The first gap of a non-separable three-dimensional optical lattice, without searching the zone

An atom in the infinite continuum has H = −(∂x² + 2∂y² + 0.75∂z²) + V, of period 2π in each coordinate, with

V = −0.4 C₁ − 0.5 C₂ − 0.5 C₃ − 0.1 C₄
C₁ = cos x
C₂ = cos y
C₃ = cos z
C₄ = cos x cos y cos z

All quantities are dimensionless, and Eₙ(k) is the nth Bloch level. Bound Δ = min E₂(k) − max E₁(k).

Bounds are rounded outwards (lower ones down, upper ones up). Percentages and bounds on Δ come from the printed numbers.

First compare with separable potentials. For factors in [−1, 1], a product falls short of 1 by at most the sum of their shortfalls, and is at most the mean of their squares. Both bounds are exact at the origin:

−2 + cos x + cos y + cos z ≤ C₄ ≤ 1/2 + (1/6) cos 2x + (1/6) cos 2y + (1/6) cos 2z
V ≥ V₋ = −0.05 − 0.4 cos x − (1/60) cos 2x − 0.5 cos y − (1/60) cos 2y − 0.5 cos z − (1/60) cos 2z
V ≤ V₊ = 0.2 − 0.5 cos x − 0.6 cos y − 0.6 cos z

Their bands are sums of one-dimensional bands, whose edges are periodic or antiperiodic levels. Leaving out the constants:

axis | V₋: band 1 starts above | V₋: band 2 starts above | V₊: band 1 ends below
x | −0.076 | 0.429 | −0.027
y | −0.062 | 0.734 | 0.180
z | −0.146 | 0.391 | −0.161

So E₁ ≤ 0.2 − 0.027 + 0.18 − 0.161 = 0.192 and, exciting along x, E₂ ≥ −0.05 + 0.429 − 0.062 − 0.146 = 0.171. These bounds overlap, so they don't decide whether there is a gap.

Next put walls at x, y, z = ±π. Every Bloch state is allowed by free (Neumann) walls, and every state within hard (Dirichlet) walls obeys any Bloch condition. So at all k, E₂ is at least the second free level N₂, and E₁ at most the first hard level D₁. The box's states separate by parity. Term by term, V ≥ v = −(0.4×1 + 0.5×1 + 0.5×1 + 0.1×1) = −1.5.

The factor cosⁿ(x/2) vanishes on the walls, and has ⟨−∂x²⟩ = n²/(8n − 4) and ⟨cos hx⟩ = n!²/[(n − h)!(n + h)!]. The product with n = 1, 1 and 2 has kinetic energy 1/4 + 1/2 + 1/4, and ⟨C₁⟩ = 1/2, ⟨C₂⟩ = 1/2, ⟨C₃⟩ = 2/3 and ⟨C₄⟩ = 1/6. So D₁ ≤ 0.200.

N₂ is the least of the second all-even free level and the other parities' lowest ones.

In large bases of sines and cosines, Ritz's method and a Schur complement, with V ≥ −1.5 on the omitted functions, give:

walls | first function | its energy | lowest level | second level
free | 1 | 0 | [−0.284, −0.283] | [0.731, 0.732]
free | sin(z/2) | 0.4375 | [0.254, 0.255] | –
free | sin(y/2) | 0.75 | [0.522, 0.523] | –
free | sin(x/2) | 0.45 | [0.22814, 0.22815] | –
free | sin(y/2) sin(z/2) | 1.1875 | [1.042, 1.043] | –
free | sin(x/2) sin(z/2) | 0.8875 | [0.752, 0.753] | –
free | sin(x/2) sin(y/2) | 1.2 | [1.009, 1.010] | –
free | sin(x/2) sin(y/2) sin(z/2) | 1.65 | [1.554, 1.555] | –
hard | cos(x/2) cos(y/2) cos(z/2) | 0.225 | [0.14856, 0.14857] | –

So N₂ ≥ 0.22814, from the sin(x/2) level, D₁ ≤ 0.14857, and Δ ≥ 0.07957. Conversely, E₂ ≤ 0.22815 at k = (1/2, 0, 0) and E₁ ≥ 0.14856 at (1/2, 1/2, 1/2), so Δ ≤ 0.07959. Reflected in the walls, a box's states are Bloch states, and here the walls lose nothing within the precision. Smaller bases, with at least one function for each level, fall short of that upper bound on Δ as follows.

kinetic energy up to | free functions | N₂ ≥ | D₁ ≤ | Δ ≥ | relative shortfall | time
1 | 11 | −0.44 | 0.23 | −0.67 | 942% | 28 ms
2.5 | 28 | 0.206 | 0.187 | 0.019 | 76% | 75 ms
5 | 65 | 0.2280 | 0.1501 | 0.0779 | 2.1% | 33 ms
10 | 159 | 0.22814 | 0.14859 | 0.07955 | 0.050% | 41 ms
20 | 398 | 0.22814 | 0.14857 | 0.07957 | 0.025% | 72 ms

Moving one pair of walls to 0 and 2π gives N₂ ≥ −0.18 and D₁ ≤ 0.579 for x; N₂ ≥ 0.006 and D₁ ≤ 0.684 for y; N₂ ≥ −0.24 and D₁ ≤ 0.666 for z. Each of these fails to separate the bands.